A one-dimensional cluster ABCD with contact forces

The real line holds one particle A of mass 4, one particle B of mass 1, one particle C of mass 1 and a fixed centre D. H = Σpᵢ²/2mᵢ + Σgᵢⱼδ(xᵢ − xⱼ) over six pairs (ħ = 1), where g(AB) = −3, g(AC) = −4, g(AD) = −3, g(BC) = −2, g(BD) = 1 and g(CD) = 1. Is ABCD stable, and where is the bottom E of its spectrum?

Decimal bounds, including those on the margin of stability, are rounded outwards (lower ones down, upper ones up). Percentages come from the printed bounds.

A pair of reduced mass μ has the cusp exp(−κ|x|), with κ = −μg: κ(AB) = 3 × 4/5 = 12/5, κ(AC) = 4 × 4/5 = 16/5, κ(AD) = 3 × 4 = 12, κ(BC) = 2 × 1/2 = 1, κ(BD) = −1 × 1 = −1 and κ(CD) = −1 × 1 = −1. So AB is bound at −½ × 12/5 × 3 = −18/5, AC is bound at −½ × 16/5 × 4 = −32/5, AD is bound at −½ × 12 × 3 = −18 and BC is bound at −½ × 1 × 2 = −1.

Share each particle's kinetic energy equally among its attractive pairs (three for A, two for B, two for C), which then have reduced masses μ(AB) = 12/7, μ(AC) = 12/7, μ(AD) = 12 and μ(BC) = 1. Dropping the BD and CD repulsion leaves E ≥ −Σμg²/2 = −542/7 ≥ −77.4286.

Barta: E is at least the least Hψ/ψ of any positive ψ. The product ψ of the six cusps cancels every δ, and decays in each gap at the rate a = Σκ of the pairs spanning it. With vᵢ = −∂ᵢ ln ψ/mᵢ, the twelve orderings up to reflection have
ordering | a | v | Hψ/ψ = −Σ½mv² | probability, rounded to sum to 1
ABCD | 88/5, 76/5, 10 | −22/5, 12/5, 26/5, 0 | −1378/25 | 0.0065
ABDC | 88/5, 76/5, 16/5 | −22/5, 12/5, 0, 16/5 | −1168/25 | 0.0202
ACBD | 88/5, 72/5, 10 | −22/5, 16/5, 22/5, 0 | −1338/25 | 0.0068
ACDB | 88/5, 72/5, 12/5 | −22/5, 16/5, 0, 12/5 | −1168/25 | 0.0284
ADBC | 88/5, 18/5, 16/5 | −22/5, 0, 2/5, 16/5 | −1098/25 | 0.0852
ADCB | 88/5, 18/5, 12/5 | −22/5, 0, 6/5, 12/5 | −1058/25 | 0.1137
BACD | 12/5, 76/5, 10 | −12/5, −16/5, 26/5, 0 | −922/25 | 0.0474
BADC | 12/5, 76/5, 16/5 | −12/5, −16/5, 0, 16/5 | −712/25 | 0.1480
BCAD | 12/5, 18/5, 10 | −12/5, −6/5, −8/5, 0 | −218/25 | 0.2000
BDAC | 12/5, 72/5, 16/5 | −12/5, 0, 14/5, 16/5 | −592/25 | 0.1563
CABD | 16/5, 72/5, 10 | −16/5, −14/5, 22/5, 0 | −762/25 | 0.0375
CBAD | 16/5, 18/5, 10 | −16/5, −2/5, −8/5, 0 | −258/25 | 0.1500
The least value, in ABCD, proves E ≥ −1378/25 = −55.1200. The probabilities go as 1/Πa, and averaging with their unrounded values gives E ≤ −25.6443.

The v need not be a gradient. Squaring ∂ᵢ + mᵢvᵢ proves E ≥ −max Σ½mv² whenever the separation speeds of two neighbours, before and after their exchange, add up to at least −2g: 6 for AB, 8 for AC, 6 for AD, 4 for BC, −2 for BD and −2 for CD. The centre D keeps v = 0. The optimum rounds to this, with v reversed and negated in mirror images.
ordering | v | Σ½mv²
ABCD | −2.92, 1.88, 4.43, 0 | 28.63245
ABDC | −3.33, 2.63, 0, 2.43 | 28.5887
ACBD | −2.99, 2.46, 3.91, 0 | 28.55005
ACDB | −3.25, 3.35, 0, 1.91 | 28.5603
ADBC | −3.41, 0, 0.63, 3.21 | 28.6067
ADCB | −3.45, 0, 1.35, 2.77 | 28.5527
BACD | −3.51, −2.31, 4.85, 0 | 28.5935
BADC | −3.17, −3.13, 0, 2.85 | 28.6795
BCAD | −4.44, −3.39, −2.55, 0 | 28.60785
BDAC | −2.43, 0, 2.87, 4.27 | 28.5427
CABD | −4.58, −2.03, 4.43, 0 | 28.54245
CBAD | −5.08, −2.13, −2.59, 0 | 28.58785
In BADC, for instance, BA has 0.04 + 5.96 = 6 with ABDC, AD has 3.13 + 2.87 = 6 with BDAC and DC has 2.85 − 4.85 = −2 with BACD. Hence E ≥ −28.6795.

For an upper bound, let the rate in a gap depend freely on the two groups that it separates: a = 15.8 for A–BCD, 2.9 for B–ACD, 3.6 for C–ABD, 12.5 for D–ABC, 15.3 for AB–CD, 14.6 for AC–BD and 4.9 for AD–BC.
ordering | probability | v | Σ½mv² | contacts Σga
ABCD | 0.0088 | −3.95, 0.5, 2.8, 0 | 35.25 | −47.4 − 30.6 + 12.5 = −65.5
ABDC | 0.0305 | −3.95, 0.5, 0, 3.6 | 37.81 | −47.4 + 15.3 + 3.6 = −28.5
ACBD | 0.0092 | −3.95, 1.2, 2.1, 0 | 34.13 | −63.2 − 29.2 + 12.5 = −79.9
ACDB | 0.0397 | −3.95, 1.2, 0, 2.9 | 36.13 | −63.2 + 14.6 + 2.9 = −45.7
ADBC | 0.0952 | −3.95, 0, 1.3, 3.6 | 38.53 | −47.4 + 4.9 − 7.2 = −49.7
ADCB | 0.1182 | −3.95, 0, 2, 2.9 | 37.41 | −47.4 + 4.9 − 5.8 = −48.3
BACD | 0.0479 | −2.9, −3.1, 2.8, 0 | 27.35 | −8.7 − 61.2 + 12.5 = −57.4
BADC | 0.1662 | −2.9, −3.1, 0, 3.6 | 29.91 | −8.7 − 45.9 + 3.6 = −51
BCAD | 0.1494 | −2.9, −2, −1.9, 0 | 13.43 | −5.8 − 19.6 − 37.5 = −62.9
BDAC | 0.1741 | −2.9, 0, 2.75, 3.6 | 25.81 | 2.9 − 43.8 − 14.4 = −55.3
CABD | 0.0404 | −3.6, −2.75, 2.1, 0 | 23.81 | −14.4 − 43.8 + 12.5 = −45.7
CBAD | 0.1204 | −3.6, −1.3, −1.9, 0 | 14.55 | −7.2 − 14.7 − 37.5 = −59.4
The unrounded entries give E ≤ −26.8901, and sums of 3, 8 and 24 such functions give −27.0870, −27.3963 and −27.5553 (1.0 s).

Against E ≤ −27.5553, relative gaps are 181% for shared kinetic energy, 100% for Barta and 3.8% for the unrounded v, whose bound is −28.5920 (70 ms). Dropping the BD repulsion lowers that to −30.834. Dropping the CD repulsion lowers that to −31.203. Uncertified, the optimum's multipliers (and the trial state) give probability 0.167 (0.182) to BDAC, 0.168 (0.178) to BADC and 0.098 (0.126) to BCAD, the trial state's three likeliest orderings, while ⟨δ⟩ is 2.73 (2.53) for AB, 3.42 (3.16) for AC, 11.84 (11.88) for AD, 1.94 (1.88) for BC, 1.87 (2.10) for BD and 2.21 (2.52) for CD.

The same bound on the fragments gives thresholds of at least −23.1199 for B + ACD, at least −20.4316 for C + ABD, −19 for AD + BC, at least −13.6421 for D + ABC, −32/5 for AC + BD, −18/5 for AB + CD and at least −1.0001 for A + BCD. So ABCD is stable, by at least 4.4354, or about 16% of |E|.